Raising a lower bound one Pauli string at a time: 10 electrons in 8 orbitals of aminoacetonitrile with its N1–H6 bond stretched to 2.40 Å

Aminoacetonitrile (C₂H₄N₂, SMILES NCC#N, with its heavy atoms numbered from the left), with its N1–H6 bond stretched from 1.01 to 2.40 Å. Bond lengths in Å: C3–N4 1.14; N1–H5 1.02. We keep 10 electrons in 8 atom-centred combinations of RHF/6-31G orbitals, and freeze the other 20. They are 1 = sp(N1→H5), 2 = s(H5), 3 = p(N1→H6), 4 = s(H6), 5 = sp(N4), 6 = p(C3), 7 = p(N4), 8 = sp(N1).

We keep only the states in which each of the orbital pairs (1, 2), (3, 4) and (6, 7) holds one up and one down electron. Orbitals 5 and 8 stay full. Each electron is then a qubit, which is 0 in the first orbital of its pair and 1 in the second. Qubits 1, 2 and 3 are the pairs' up electrons, and 4, 5 and 6 their down electrons. Leaving out states can only raise the energy, so a lower bound for these qubits is not one for the whole active space. In Pauli strings, with rounded coefficients in millihartree and without its constant or any very small terms, H is defined as the average of this sum and its image under the exchange of qubits 1 ↔ 4, 2 ↔ 5 and 3 ↔ 6:
−928 X1 − 250 Z1 − 140 X2 − 14 Z2 − 439 X3 + 26 Z3 + 2 X1X2 − 16 X1Z2 − 2 Y1Y2 − 15 Z1X2 + 94 Z1Z2 − 2 Z1X3 + 8 Z1Z3 + 16 X1X4 − 30 X1Z4 + 174 Z1Z4 + 4 X1X5 − 11 X1Z5 − 21 Z1X5 + 126 Z1Z5 − 2 Z1X6 + 8 Z1Z6 − 3 Z2X3 + 20 Z2Z3 + 6 X2X5 − 7 X2Z5 + 198 Z2Z5 − 3 Z2X6 + 20 Z2Z6 + 6 X3X6 + 6 X3Z6 + 160 Z3Z6

E₀ is the lowest eigenvalue of this H. Its energy is linear in the moments, the expectation values of Pauli strings. As H is real, we can take the state to be real, so that strings with an odd number of Y's have moment zero. We also average the state over the exchange, so that a string and its image have the same moment. Minimizing ⟨H⟩ over all values of the moments that meet a chosen set of necessary conditions is a semidefinite program, and gives a lower bound (the moment or sum-of-squares hierarchy, or bootstrap).

The conditions that we impose are:
- Box bounds: every moment is within ±1.
- The square O†O has ⟨O†O⟩ ≥ 0 for every real combination O of the operators in a chosen basis, so that their moment matrix ⟨A†B⟩ is positive semidefinite. The basis can hold 1 and any string on one or two qubits, times i if it has an odd number of Y's. Products follow from X² = Y² = Z² = 1, XY = iZ, YZ = iX and ZX = iY. A moment enters the program when it first appears in H or in a condition, so a larger basis can bring new unknowns. So we test a candidate on the known part of its matrix, leaving out the operators whose products with it are new moments.

This H is small enough to diagonalize, so we do that first. To make a trial state, we take the main kets of the exact lowest state, and optimize and round their amplitudes. This trial state, which we don't normalize, gives an upper bound. Its kets give the qubits in order, with Z = 1 on 0 and Z = −1 on 1.
ψ = 50|011000⟩ + 50|001010⟩ + 50|010001⟩ + 50|000011⟩ + 48|111000⟩ + 48|001110⟩ + 48|110001⟩ + 48|000111⟩ + 44|011100⟩ + 44|101010⟩ + 44|010101⟩ + 44|100011⟩ + 38|011001⟩ + 38|001011⟩ + 35|111001⟩ + 35|001111⟩ + 33|010000⟩ + 33|000010⟩ + 33|011101⟩ + 33|101011⟩ + 31|110000⟩ + 31|000110⟩ + 29|010100⟩ + 29|111100⟩ + 29|100010⟩ + 29|101110⟩ + 29|110101⟩ + 29|100111⟩ + 21|111101⟩ + 21|101111⟩ + 19|110100⟩ + 19|100110⟩ + 18|011010⟩ + 18|010011⟩ + 16|001000⟩ + 16|101000⟩ + 16|001100⟩ + 16|000001⟩ + 16|100001⟩ + 16|000101⟩ + 13|111010⟩ + 13|011110⟩ + 13|110011⟩ + 13|010111⟩ + 12|010010⟩ + 12|001001⟩ + 12|101001⟩ + 12|001101⟩ + 12|011011⟩ + 11|101100⟩ + 11|100101⟩ + 10|000000⟩ + 10|100000⟩ + 10|000100⟩ + 9|101101⟩ + 8|110010⟩ + 8|010110⟩ + 8|111011⟩ + 8|011111⟩ + 7|100100⟩ + 6|111110⟩ + 6|110111⟩
Its energy is U ≈ −1659.117. By the gap we mean U minus the lower bound, and by a gain or loss a rise or fall of the lower bound. We also use E₀ to judge our progress and decide when to stop.

We start with these operators in the basis:
Basis: 1, X1, Z1, X2, X3, X4, Z4, X5, X6, Z1Z2, Z1Z4, Z1Z5, Z2Z4, Z2Z5, Z3Z6, Z4Z5
The bound is then −1818.8.

At each step we look for single operators or small groups that would rule out the current minimizer, and shortlist them, mainly by cheap estimates that use ψ. We try each candidate by solving again, and keep the one that raises the bound most per operator. Those that we show or work through are picked afterwards: the winner, and a sample that favours large gains and violations. Choices are made before rounding, and ties or very near ties are broken arbitrarily. Gains, losses and computed bounds follow from the rounded gaps, so a very small gain or loss shows as zero. Moments, matrix entries, weights and other diagnostics are each rounded from unrounded values, so they can disagree in the last digits, or show as zero when small. Numbers are computed in floating point unless they are called proved. Proved bounds are rounded outwards, and the windows between them come from the printed numbers. By the minimizer we mean the optimal moments, taken near their analytic centre if they aren't unique.

The dual solution is a certificate: it writes ⟨H⟩ as the bound plus nonnegative terms, such as weighted squares. A term's slack is its value in ψ, so the slacks add up to the gap and show where the bound, or ψ, falls short. In a tight certificate, an operator's square can therefore have a large weight only if the operator nearly annihilates ψ. A certificate's split into squares isn't unique, so squares that we quote in different places can come from different splits.

Step 1. The gap is 159.7. We try 29 candidates, and show 7.
(a) The minimizer has ⟨Z2Z3⟩ = −1 (0.00 in ψ), ⟨Z2Z6⟩ = −1 (0.00 in ψ), ⟨Z3⟩ = −1 (−0.04 in ψ), ⟨Z2⟩ = −0.28 and ⟨Z2Z5⟩ = −0.81. For O = Z1Z3 + 0.8 Z1Z2 + 0.8 Z1Z5 + 0.6 Z1,
⟨O†O⟩ = 2.64 + 1.6⟨Z2Z3⟩ + 1.6⟨Z2Z6⟩ + 1.2⟨Z3⟩ + 1.28⟨Z2Z5⟩ + 1.92⟨Z2⟩ = 2.64 − 1.60 − 1.60 − 1.20 − 1.04 − 0.54 = −3.34, against 1.6 in ψ.
Adding Z1Z3 would bring in 8 new moments, and constrain ⟨Z3⟩, ⟨Z2Z3⟩, ⟨Z2Z6⟩, ⟨Z1Z3⟩ and ⟨Z1Z6⟩, whose box-bound terms have slack 25 + 20 + 20 + 8 + 8 = 81. It gains 63.3.
(b) The minimizer has ⟨X1Z5⟩ = 1 (0.03 in ψ; coefficient −11 in ⟨H⟩, counting every term with this moment) and ⟨X1⟩ = 0.95. For O = X1 − 0.8 Z5 − 0.8,
⟨O†O⟩ = 2.28 − 1.6⟨X1Z5⟩ − 1.6⟨X1⟩ + 1.28⟨Z2⟩ = 2.28 − 1.60 − 1.52 − 0.36 = −1.20, against 0.73 in ψ.
Adding Z5 would bring in the new moment ⟨Z2Z3Z6⟩, and constrain ⟨X1Z2⟩, ⟨X1Z5⟩, ⟨X2Z5⟩, ⟨Z2X3⟩ and ⟨Z2X6⟩, whose box-bound terms have slack 16 + 11 + 7 + 3 + 3 = 40. It gains 42.3.
Gains from other candidates: iX1Y5 and iZ2Y5 → 42.9; Z1X6 → 7.9; Z1Z6 → 63.3; Z3Z4 → 63.3; Z4Z6 → 63.3.
We keep Z1Z3.

Step 2. The gap is 96.4. We try 29 candidates, and show 8.
Terms with most slack, taking at most one from each block: the square of Z1 − 0.96 X3 − 0.73 X4 + 1.49 + … with weight 15 has 24; 16(1 − ⟨X1Z2⟩) has 16; 11(1 − ⟨X1Z5⟩) has 11.
(a) The minimizer has ⟨X1Z2⟩ = 1 (0.01 in ψ; coefficient −16 in ⟨H⟩), ⟨X1Z5⟩ = 1 (0.03 in ψ; coefficient −11 in ⟨H⟩) and ⟨Z2Z5⟩ = −0.79. For O = iY4 − 0.9 Z2Z4 − 0.9 Z4Z5,
⟨O†O⟩ = 2.62 − 1.8⟨X1Z5⟩ − 1.8⟨X1Z2⟩ + 1.62⟨Z2Z5⟩ = 2.62 − 1.80 − 1.80 − 1.28 = −2.26, against 1.2 in ψ.
Adding iY4 would constrain ⟨X1Z2⟩ and ⟨X1Z5⟩, whose box-bound terms have slack 16 + 11 = 27. It gains 44.0.
(b) The minimizer has ⟨Z2X3⟩ = 1 (0.02 in ψ; coefficient −3 in ⟨H⟩) and ⟨Z2X6⟩ = 1 (0.02 in ψ; coefficient −3 in ⟨H⟩). For O = Z1X3 − 0.9 Z1Z2 − 0.9 Z1Z5,
⟨O†O⟩ = 2.62 − 1.8⟨Z2X3⟩ − 1.8⟨Z2X6⟩ + 1.62⟨Z2Z5⟩ = 2.62 − 1.80 − 1.80 − 1.28 = −2.26, against 1.2 in ψ.
Adding Z1X3 would bring in 7 new moments, and constrain ⟨Z2X3⟩ and ⟨Z2X6⟩, whose box-bound terms have slack 3 + 3 = 6. It gains 9.7.
Gains from other candidates: Z2 → 37.7; Z5 → 37.7; X1Z5 → 26.1; iZ2Y5, iX3Y5 and iX4Y5 → 48.3; X4Z5 → 26.7; Z4X5 → 19.7.
We keep iY4. To see why iY4 and Z4 go together, note that iY4|001110⟩ = Z4|001010⟩. These kets have amplitudes 48 and 50 in ψ, so they cancel in iY4 − 0.96 Z4. Its square averages to 0.089 in ψ, against 1.0 for iY4 alone. The new certificate has iY4 in the square of iY4 − 0.95 Z4 + 0.32 X4 − 0.3 + …, with weight 94, and its cross terms with iY4 supply −177 of the coefficient −928 of ⟨X1⟩ in ⟨H⟩.

Step 3. The gap is 52.4. We try 29 candidates, and show 13.
Terms with most slack: the square of X3 − 0.78 X1 − 0.68 Z1Z3 − 0.5 Z1 + … with weight 36 has 22; 7.0(1 − ⟨X2Z5⟩) has 7.
(a) The minimizer has ⟨Z2X3⟩ = 1 (0.02 in ψ; coefficient −3 in ⟨H⟩), ⟨Z2X6⟩ = 1 (0.02 in ψ; coefficient −3 in ⟨H⟩) and ⟨Z2Z5⟩ = −0.75. For O = Z1X6 − 0.9 Z1Z2 − 0.9 Z1Z5,
⟨O†O⟩ = 2.62 − 1.8⟨Z2X6⟩ − 1.8⟨Z2X3⟩ + 1.62⟨Z2Z5⟩ = 2.62 − 1.80 − 1.80 − 1.22 = −2.20, against 1.2 in ψ.
Adding Z1X6 would bring in 7 new moments. It gains 5.1.
(b) The minimizer has ⟨X3Z6⟩ = −1 (−0.06 in ψ; coefficient 6 in ⟨H⟩) and ⟨X3X6⟩ = 0.98. For O = X6 − 0.7 X3 + 0.7 Z3,
⟨O†O⟩ = 1.98 − 1.4⟨X3X6⟩ + 1.4⟨X3Z6⟩ = 1.98 − 1.37 − 1.40 = −0.79, against 0.50 in ψ.
Adding Z3 would bring in 9 new moments. It gains 19.8.
Gains from other candidates: Z2 → 13.7; iY5, Z2X5 and X5X6 → 18.4; Z5 → 13.3; Z1X3 → 13.2; iZ1Y3 → 16.6; Z2X5 → 7.1; Z2X6 → 6.1; X3Z4 → 4.7; X3Z6 → 15.5; iY3X6 → 6.0; iY4Z5 → 2.6.
We keep Z3. The new certificate has Z3 in the square of X3 − 0.28 Z3Z6 − 0.2 X6 − 0.12 Z3 − 0.78 + …, with weight 127, and its cross terms with Z3 supply all of the coefficient 6 of ⟨X3Z6⟩ in ⟨H⟩.

Step 4. The gap is 32.6. We try 29 candidates, and show 12.
Terms with most slack: the square of X1 − 0.84 Z1Z5 − 0.83 Z1Z2 − 0.54 Z1Z3 + … with weight 22 has 11; 7.0(1 − ⟨X2Z5⟩) has 7.
(a) The minimizer has ⟨X2Z5⟩ = 1 (0.05 in ψ; coefficient −7 in ⟨H⟩) and ⟨X2X5⟩ = 0.98. For O = X2 − 0.7 X5 + 0.7 iY2X5,
⟨O†O⟩ = 1.98 − 1.4⟨X2X5⟩ − 1.4⟨X2Z5⟩ = 1.98 − 1.37 − 1.40 = −0.79, against 0.52 in ψ.
Adding iY2X5 would bring in the new moments ⟨Y1X2Y5⟩, ⟨Z1X2X5⟩ and ⟨Z1Y2Y5⟩, and constrain ⟨X2Z5⟩, whose box-bound term has slack 6.6. It gains 6.6.
(b) For O = X5 − 0.7 X2 − 0.7 Z2,
⟨O†O⟩ = 1.98 − 1.4⟨X2X5⟩ − 1.4⟨X2Z5⟩ = 1.98 − 1.37 − 1.40 = −0.79, against 0.52 in ψ.
Adding Z2 would bring in the new moment ⟨Z2Z3Z6⟩, and constrain ⟨X2Z5⟩, ⟨Z2X3⟩ and ⟨Z2X6⟩, whose box-bound terms have slack 6.6 + 3.0 + 3.0 = 12.6. It gains 12.7.
Gains from other candidates: iY1 → 0.2; iY5 → 9.5; Z5 → 11.7; Z1X6 → 5.9; Z2X3 → 6.0; X2Z4 → 5.5; X2Z5 → 7.2; iZ2Y5 and iY5X6 → 6.8; X3Z4 → 5.5; Z4X6 → 5.5.
We keep Z2. The new certificate has Z2 in the square of Z4 − 0.96 iY4 − 0.24 X5 + 0.14 Z2 + …, with weight 105, and its cross terms with Z2 supply all of the coefficient −7 of ⟨X2Z5⟩ in ⟨H⟩.

If a square averages to −v at the minimizer, forcing it up to zero should raise the bound by about kv²/2, where k is its stiffness. A new operator often gains more than that, since it allows other squares too. One extra solve gives the stiffness of every square: 1/k = gᵀ(∇²Φ)⁻¹g, where g is the gradient of that average with respect to the independent moments, and Φ = −μ Σ log det is the interior-point solver's barrier, summed over the blocks and scalar inequalities, at the central path's point with μ = gap/200. These estimates can be a poor guide, so we leave them out at steps where box bounds account for much of the gap.

Step 5. The gap is 19.91. We try 29 candidates, and show 12.
Terms with most slack: the square of X1 − 0.76 Z1Z5 − 0.74 Z1Z2 − 0.53 + … with weight 27 has 11.
(a) The minimizer has ⟨Y1Y2⟩ = 1 (0.05 in ψ; coefficient −2 in ⟨H⟩) and ⟨X1⟩ = 0.96. For O = X1 − 0.7 iZ1Y2 − 0.7,
⟨O†O⟩ = 1.98 − 1.4⟨Y1Y2⟩ − 1.4⟨X1⟩ = 1.98 − 1.40 − 1.34 = −0.76, against 0.58 in ψ.
Adding iZ1Y2 would bring in the new moment ⟨Z1Y2Y4⟩, and give the enlarged matrix the lowest eigenvalue −0.65, whose eigenvector's square has stiffness 66, which suggests a gain of 14. It gains 9.55.
(b) The minimizer has ⟨Z2Z6⟩ = −0.34 (0.00 in ψ), ⟨Z2Z3⟩ = −0.35 (0.00 in ψ), ⟨X1X5⟩ = 0.65 (0.54 in ψ; coefficient 4 in ⟨H⟩) and ⟨Z2Z5⟩ = −0.76. For O = Z1Z5 + 0.8 Z1Z2 + 0.6 Y1Y5 + 0.5 Z1Z3,
⟨O†O⟩ = 2.25 + 1.6⟨Z2Z5⟩ − 1.2⟨X1X5⟩ + ⟨Z2Z6⟩ + 0.8⟨Z2Z3⟩ = 2.25 − 1.22 − 0.78 − 0.34 − 0.28 = −0.37, against 0.29 in ψ.
Adding Y1Y5 would bring in 10 new moments, and give eigenvalue −0.17 and stiffness 420, so we expect 6.1. It gains 4.93.
Gains from other candidates: X1X2 → 1.95; Y1Y2 → 6.78; iY1Z2 → 2.22; Y1Y4 and Y1Y5 → 7.06; iZ1Y5 → 7.95; iZ2Y4 and iZ2Y5 → 2.53; Z3Z5 → 8.73; Y4Y5 → 1.95; iY4Z5 → 2.18; Z4X6 → 0.52.
We keep iZ1Y2.

Step 6. The gap is 10.36. We try 29 candidates, and show 10.
Terms with most slack: the square of Z1Z5 + 0.98 Z1Z2 − 0.89 X1 + 1.19 + … with weight 43 has 4.2.
(a) The minimizer has ⟨Z2Z6⟩ = −0.87 (0.00 in ψ) and ⟨X3⟩ = 0.93. For O = X6 − 0.9 Z2Z6 − 1.4,
⟨O†O⟩ = 3.77 − 2.8⟨X3⟩ + 2.52⟨Z2Z6⟩ = 3.77 − 2.60 − 2.19 = −1.02, against 1.1 in ψ.
Adding Z2Z6 would bring in 6 new moments, and give eigenvalue −0.55 and stiffness 8.2, so we expect 1.2. It gains 2.71.
(b) The minimizer has ⟨Z2Z3⟩ = 0.62 (0.00 in ψ), ⟨Z2Z3Z6⟩ = 0.59 (0.00 in ψ), ⟨Z3⟩ = −0.06 and ⟨X2X5⟩ = 0.91. For O = Z2 − 0.7 iY2X5 − 0.5 Z3 − 0.5 Z3Z6,
⟨O†O⟩ = 1.99 − 1.4⟨X2X5⟩ − ⟨Z2Z3⟩ − ⟨Z2Z3Z6⟩ + 0.5⟨Z3⟩ = 1.99 − 1.27 − 0.62 − 0.59 − 0.03 = −0.52, against 0.58 in ψ.
Adding iY2X5 would bring in the new moments ⟨Y1X2Y5⟩, ⟨Z1X2X5⟩ and ⟨Z1Y2Y5⟩, and give eigenvalue −0.34 and stiffness 25, so we expect 1.4. It gains 2.32.
Gains from other candidates: Z5 → 2.40; Z6 and iX3Y6 → 2.72; iZ2Y6 → 2.07; iY3Z5 → 1.91; Z3Z5 → 2.64; iY3Z6 → 1.48; iZ3Y6 → 1.85; iZ5Y6 → 1.36.
We keep Z2Z6. The new certificate has Z2Z6 in the square of X6 − 0.81 Z2Z5 − 0.17 Z2Z6 − 2.15 + …, with weight 11.

Step 7. The gap is 7.65. We try 30 candidates, and show 11.
Terms with most slack: the square of X1 − 0.73 Z1Z2 − 0.63 Z1Z5 − 2.12 + … with weight 53 has 2.6.
(a) The minimizer has ⟨Z2Z3Z6⟩ = 0.51 (0.00 in ψ) and ⟨Z2Z5⟩ = −0.80. For O = Z2Z6 + Z5Z6 − 0.8 Z3,
⟨O†O⟩ = 2.64 + 2⟨Z2Z5⟩ − 3.2⟨Z2Z3Z6⟩ = 2.64 − 1.60 − 1.63 = −0.59, against 1.0 in ψ.
Adding Z5Z6 would bring in 4 new moments, and give eigenvalue −0.29 and stiffness 6.7, so we expect 0.28. It gains 1.89.
(b) The minimizer has ⟨X2Z5⟩ = 0.33 (0.05 in ψ; coefficient −7 in ⟨H⟩), ⟨X2⟩ = 0.573, ⟨Z2⟩ = 0.04 and ⟨Z2Z5⟩ = −0.803. For O = Z2Z5 − 0.6 X5 − 0.3 iY5 + 1.1,
⟨O†O⟩ = 2.66 − 0.6⟨X2Z5⟩ + 2.2⟨Z2Z5⟩ − 0.36⟨Z2⟩ − 1.32⟨X2⟩ = 2.660 − 0.198 − 1.767 − 0.014 − 0.756 = −0.075, against 0.080 in ψ.
Adding iY5 would bring in the new moment ⟨Z1Y2Y5⟩, and give eigenvalue −0.085 and stiffness 130, so we expect 0.47. It gains 1.83.
Gains from other candidates: iY2 → 1.52; iY5, Z5 and iY2Z5 → 3.55; Z5 → 2.24; Z1X2 → 1.49; Z1X6 → 0.77; Z2X3 → 0.70; Z2X6 → 0.74; Z3Z5 → 0.34; iZ5Y6 → 1.21.
We keep Z5.

Step 8. The gap is 5.41. We try 30 candidates, and show 10.
Terms with most slack: the square of Z4 − 0.97 iY4 − 0.68 Z1Z2 − 1.07 + … with weight 87 has 2.5.
(a) The minimizer has ⟨Z2Z3Z5Z6⟩ = 0.45 (0.27 in ψ) and ⟨X3⟩ = 0.937. For O = Z3Z6 − 0.9 iZ3Y6 − 0.4 Z2Z5,
⟨O†O⟩ = 1.97 − 1.8⟨X3⟩ − 0.8⟨Z2Z3Z5Z6⟩ = 1.970 − 1.687 − 0.360 = −0.077, against 0.067 in ψ.
Adding iZ3Y6 would bring in 4 new moments, and give eigenvalue −0.24 and stiffness 18, so we expect 0.52. It gains 0.84.
(b) The minimizer has ⟨Z2Z3Z6⟩ = 0.26 (0.00 in ψ) and ⟨Z2Z5⟩ = −0.80. For O = Z3Z6 − 0.8 iY3Z6 − 0.7 Z2 − 0.7 Z5,
⟨O†O⟩ = 2.62 − 1.6⟨X3⟩ − 2.8⟨Z2Z3Z6⟩ + 0.98⟨Z2Z5⟩ = 2.62 − 1.50 − 0.73 − 0.78 = −0.39, against 0.33 in ψ.
Adding iY3Z6 would bring in 4 new moments, and give eigenvalue −0.25 and stiffness 17, so we expect 0.53. It gains 1.02.
Gains from other candidates: iY2 → 1.29; iY5 → 1.25; iY6 and Z6 → 1.47; Z1X3 → 0.45; iX2Y5 → 0.71; Z2X5 → 0.65; iY3Z5 and Z3Z5 → 0.33; Z5Z6 → 1.11.
We keep iY2. The new certificate has iY2 in the square of Z2 + 0.82 Z5 − 0.59 iY2 + 0.2 X6 + …, with weight 65, and its cross terms with iY2 supply −77 of the coefficient −140 of ⟨X2⟩ in ⟨H⟩.

Step 9. The gap is 4.12. We try 30 candidates, and show 8.
add | lowest eigenvector of the enlarged matrix | eigenvalue −v | eigenvector's square in ψ | k | kv²/2 | gain
Z6, X3Z6 | 0.5 Z6 − 0.5 X3Z6 + 0.4 X3 − 0.5 + … | −0.061 | 0.0034 | 150 | 0.28 | 0.98
X3Z6 | 0.6 X6 − 0.2 Z3Z6 − 0.1 X3Z6 − 0.7 + … | −0.0091 | 0.0067 | 3500 | 0.14 | 0.30
X3Z6, X4Z6 | 0.6 X6 − 0.4 X3Z6 + 0.4 X4Z6 − 0.6 + … | −0.033 | 0.020 | 250 | 0.14 | 0.32
iY3Z6 | 0.7 Z3Z6 − 0.5 iY3Z6 − 0.4 Z1Z4 + 0.3 X3 + … | −0.41 | 0.31 | 0.30 | 0.03 | 0.39
Z3X6 | 0.6 X6 − 0.4 Z3X6 + 0.4 Z3 − 0.6 + … | −0.046 | 0.013 | 180 | 0.19 | 0.20
iZ3Y6 | 0.7 Z3Z6 − 0.5 iZ3Y6 − 0.4 Z1Z4 + 0.3 X6 + … | −0.41 | 0.31 | 0.29 | 0.02 | 0.25
iY4Z6, Z4Z6 | 0.6 Z4Z6 − 0.5 iY4Z6 − 0.4 Z1Z3 − 0.3 X2 + … | −0.30 | 0.21 | 0.52 | 0.02 | 0.10
Z5Z6 | 0.4 Z2 + 0.4 Z5 + 0.4 Z3Z6 + 0.4 Z5Z6 + … | −0.068 | 0.20 | 4.0 | 0.01 | 0.68
We keep Z5Z6.

Step 10. The gap is 3.44. We try 30 candidates, and show 6.
Terms with most slack: the square of Z4 − 0.97 iY4 + 0.33 X3 − 1.13 + … with weight 186 has 1.9.
add | eigenvector | −v | in ψ | k | kv²/2 | gain
X1Z6 | 0.7 X6 − 0.3 Z3Z6 − 0.07 X1Z6 − 0.5 + … | −0.0041 | 0.0067 | 12000 | 0.10 | 0.26
Y2Y6 | 0.7 Z2Z6 + 0.5 Z5Z6 + 0.5 Y2Y6 − 0.1 X6 + … | −0.064 | 0.040 | 4.7 | 0.01 | 0.01
X3Z6 | 0.6 X6 − 0.2 Z3Z6 − 0.1 X3Z6 − 0.7 + … | −0.012 | 0.0083 | 3400 | 0.24 | 0.53
iY3Z6 | 0.7 Z3Z6 − 0.5 iY3Z6 − 0.4 Z1Z4 + 0.3 X3 + … | −0.41 | 0.30 | 0.29 | 0.02 | 0.40
Z3X6 | 0.6 X6 − 0.4 Z3X6 + 0.4 Z3 − 0.6 + … | −0.051 | 0.014 | 200 | 0.26 | 0.31
iZ3Y6 | 0.7 Z3Z6 − 0.5 iZ3Y6 − 0.4 Z1Z4 + 0.3 X6 + … | −0.41 | 0.30 | 0.29 | 0.02 | 0.41
We keep X3Z6.

With 10 operators added, the bound is −1662.023 and the gap is 2.906. We stop here, because little is left to gain in this way.

Putting every allowed operator into the basis would leave a gap of 2.221.

To see which of the first 9 choices still matter, we take each out of the final basis in turn:
operators | gain when added | loss if removed now
Z1Z3 | 63.3 | 4.73
iY4 | 44.0 | 11.06
Z3 | 19.8 | 4.62
Z2 | 12.7 | 1.79
iZ1Y2 | 9.55 | 2.16
Z2Z6 | 2.71 | 1.77
Z5 | 2.24 | 1.38
iY2 | 1.29 | 1.31
Z5Z6 | 0.68 | 0.91

A cheaper search takes the candidate with the highest score per operator at each step, without trying the others. Let −v be the lowest eigenvalue that the candidate's block would have at the minimizer, and s the average in ψ of that eigenvector's square. From the same start, each score picks up to 10 operators, and stops sooner if it finds no candidate that fits. These are its picks, and the gap after each:
By the violation v: Z1Z3 → 96.4; Z1X3 → 86.7; iY1 → 39.0; iY2 → 28.92; Z1Z6 → 20.75; iZ1Y6 → 5.19; iZ2Y5 → 4.19; iY3Z6 → 4.03; Z5 and Z2X6 → 2.945.
By the relative violation v/(v + s): iY1 → 107.0; Z1X3 → 101.3; iY1Z2 → 98.8; Z1Z3 → 36.5; iZ4Y5 → 35.4; Z2X4 → 35.3; Z2 → 28.17; X1X3 → 28.10; X3X4 → 28.05; X4X5 → 27.81.
By their product v²/(v + s): Z1Z3 → 96.4; Z1X3 → 86.7; iY1 → 39.0; iY2 → 28.92; iY3X6 → 22.77; Z3 → 15.97; Z2Z3 and Z3Z5 → 5.57; iZ3Y6 → 4.99; iZ2Y3 → 4.83.
The search above left 2.906 after 10 operators.

The sum-of-squares certificate for the conditions that we chose, rounded to rational numbers and verified in exact arithmetic, proves E₀ ≥ −1662.024. These are some of its main squares:
weight | operator | slack
430 | Z4 − 0.97 iY4 + 0.17 Z1 − 0.13 + … | 0.96
123 | X3 − 0.37 Z3Z6 − 0.07 Z3 − 1.05 + … | 0.47
77 | X6 − 0.36 Z3Z6 − 0.08 Z2Z6 − 1.14 + … | 0.36
59 | Z2Z5 − 0.63 X5 − 0.11 X2 + 1.25 + … | 0.66
37 | X1 + 0.28 Z1 − 0.22 Z1Z4 − 1.22 + … | 0.13
17 | Z2 + 0.81 Z5 − 0.59 iY2 + 0.24 Z1Z2 + … | 0.22
Note that Z4|001110⟩ = iY4|001010⟩. These kets have amplitudes 48 and 50 in ψ, so they cancel in Z4 − 0.96 iY4. Its square averages to 0.089 in ψ, against 1.0 for Z4 alone.
Note that X3|011001⟩ = |010001⟩. These kets have amplitudes 38 and 50 in ψ, so they cancel in X3 − 0.76. Its square averages to 0.16 in ψ, against 1.0 for X3 alone.
Note that X6|011001⟩ = |011000⟩. These kets have amplitudes 38 and 50 in ψ, so they cancel in X6 − 0.76. Its square averages to 0.16 in ψ, against 1.0 for X6 alone.

With the trial state, we have proved −1662.024 ≤ E₀ ≤ −1659.117, a window of 2.907. Our earlier diagonalization gave E₀ ≈ −1661.338, so the lower bound is off by 0.686 and the upper by 2.221.